Ground-state bootstrap of three planar rotors with gear-like coupling

The angles φⱼ have period 2π, and nⱼ = −i ∂/∂φⱼ has no cut-off. H = 2n₁² + n₂² + n₃² + V, with
  V = −4 cos 2φ₁ − 4 cos(φ₁ + φ₃) + 2 cos 2φ₂ − 4 cos 2φ₃ − 4 cos(2φ₂ + φ₃).
Bound the ground energy E₀ on both sides.

Bounds are rounded outwards (lower ones down, upper ones up). Gaps and growth factors come from the printed numbers.

The ground state is invariant under φ₂ → φ₂ + π and (φ₁, φ₂, φ₃) → (−φ₁, −φ₂, −φ₃). For an angle θ, write i[H, θ] = 2κm with [θ, m] = i, and V′ = i[m, V]. The stationarity of m sin tθ is the recursion 2κt⟨m cos tθ m⟩ = ⟨V′ sin tθ⟩ − ½κt³⟨cos tθ⟩. For instance, at t = 1:
  θ = 2φ₁: κ = 8, m = 0.5n₁, V′ = 4 sin 2φ₁ + 2 sin(φ₁ + φ₃)
    ⟨m cos θ m⟩ = (2 − 4⟨cos 2φ₁⟩ + ⟨cos(φ₁ − φ₃)⟩ − 2⟨cos 4φ₁⟩ − ⟨cos(3φ₁ + φ₃)⟩)/16
  θ = φ₁ + φ₃: κ = 3, m = (2n₁ + n₃)/3, V′ = (16 sin 2φ₁ + 12 sin(φ₁ + φ₃) + 8 sin 2φ₃ + 4 sin(2φ₂ + φ₃))/3
    ⟨m cos θ m⟩ = (12 − 9⟨cos(φ₁ + φ₃)⟩ + 24⟨cos(φ₁ − φ₃)⟩ + 4⟨cos(φ₁ − 2φ₂)⟩ − 16⟨cos(3φ₁ + φ₃)⟩ − 12⟨cos(2φ₁ + 2φ₃)⟩ − 8⟨cos(φ₁ + 3φ₃)⟩ − 4⟨cos(φ₁ + 2φ₂ + 2φ₃)⟩)/36
  θ = 2φ₂ + φ₃: κ = 5, m = 0.4n₂ + 0.2n₃, V′ = 0.8 sin(φ₁ + φ₃) − 1.6 sin 2φ₂ + 1.6 sin 2φ₃ + 4 sin(2φ₂ + φ₃)
    ⟨m cos θ m⟩ = 0.2 − 0.08⟨cos φ₃⟩ + 0.04⟨cos(φ₁ − 2φ₂)⟩ − 0.25⟨cos(2φ₂ + φ₃)⟩ + 0.08⟨cos(2φ₂ − φ₃)⟩ − 0.04⟨cos(φ₁ + 2φ₂ + 2φ₃)⟩ + 0.08⟨cos(4φ₂ + φ₃)⟩ − 0.08⟨cos(2φ₂ + 3φ₃)⟩ − 0.2⟨cos(4φ₂ + 2φ₃)⟩

For a real periodic F, H is the local energy ε = (H exp F)/exp F plus a positive form in the operators ∂ⱼ − ∂ⱼF. Take
  F = 0.4 cos 2φ₁ + 0.3 cos(φ₁ + φ₃) − 0.4 cos 2φ₂ + 0.6 cos 2φ₃ + 0.3 cos(2φ₂ + φ₃)
  ∂₁F = −0.8 sin 2φ₁ − 0.3 sin(φ₁ + φ₃)
  ∂₂F = 0.8 sin 2φ₂ − 0.6 sin(2φ₂ + φ₃)
  ∂₃F = −0.3 sin(φ₁ + φ₃) − 1.2 sin 2φ₃ − 0.3 sin(2φ₂ + φ₃)
  ε = −2.04 + 0.48 cos φ₃ − 0.8 cos 2φ₁ − 3.1 cos(φ₁ + φ₃) − 0.84 cos(φ₁ − φ₃) + 0.4 cos 2φ₂ − 1.6 cos 2φ₃ − 0.09 cos(φ₁ − 2φ₂) − 2.5 cos(2φ₂ + φ₃) − 0.36 cos(2φ₂ − φ₃) + 0.64 cos 4φ₁ + 0.48 cos(3φ₁ + φ₃) + 0.135 cos(2φ₁ + 2φ₃) + 0.36 cos(φ₁ + 3φ₃) + 0.32 cos 4φ₂ + 0.72 cos 4φ₃ + 0.09 cos(φ₁ + 2φ₂ + 2φ₃) − 0.48 cos(4φ₂ + φ₃) + 0.36 cos(2φ₂ + 3φ₃) + 0.225 cos(4φ₂ + 2φ₃)
A sum of squares proves ε ≥ −9.6, so E₀ ≥ −9.6.

At level L, an operator O combines products of up to L of V's exponentials, and of up to L − 1 with one nⱼ. Every state has ⟨O†O⟩ ≥ 0, and the ground state is stationary and has ⟨O†[H, O]⟩ ≥ 0 too. The least and greatest ⟨H⟩ that they allow bound E₀, by exactly checked semidefinite duals. The gap is from the lower bound to the best trial energy, relative to the energy gained from V, −E₀ ≈ 7.83.

L | operators | lower, from ⟨O†O⟩ alone | lower | upper | gap | seconds
1 | 14 | −8.93 | −8.68 | none | 0.11 | 0.1
2 | 90 | −7.892 | −7.845 | 0.77 | 0.0018 | 51

Trial states give E₀ ≤ −7.70 (a product state) and E₀ ≤ −7.831 (all |nⱼ| ≤ 9). With constraints left out at level 2:

restriction | lower | distance from the best trial energy grows by
no new operator uses 2φ₂ + φ₃ | −7.881 | ×3.6
no new operator uses 2φ₂ | −7.875 | ×3.1
no new operator uses 2φ₃ | −7.872 | ×2.9

The constraints bound other means too. The last two columns are uncertified.

mean of | certified at level 2, with ⟨H⟩ ≤ the trial energy | an optimum of ⟨O†O⟩ ≥ 0 at level 1 | product state
cos(φ₁ + φ₃) | [0.794, 0.809] | 0.81 | 0.79
cos(2φ₂ + φ₃) | [0.651, 0.678] | 0.69 | 0.63
cos 2φ₁ | [0.549, 0.561] | 0.58 | 0.56
cos 2φ₂ | [−0.697, −0.665] | −0.70 | −0.69

The harmonic approximation min V + ½Σω, with min V ≈ −18 and ω ≈ 5.54, 7.81, 9.19, gives −6.73, which is provably too high.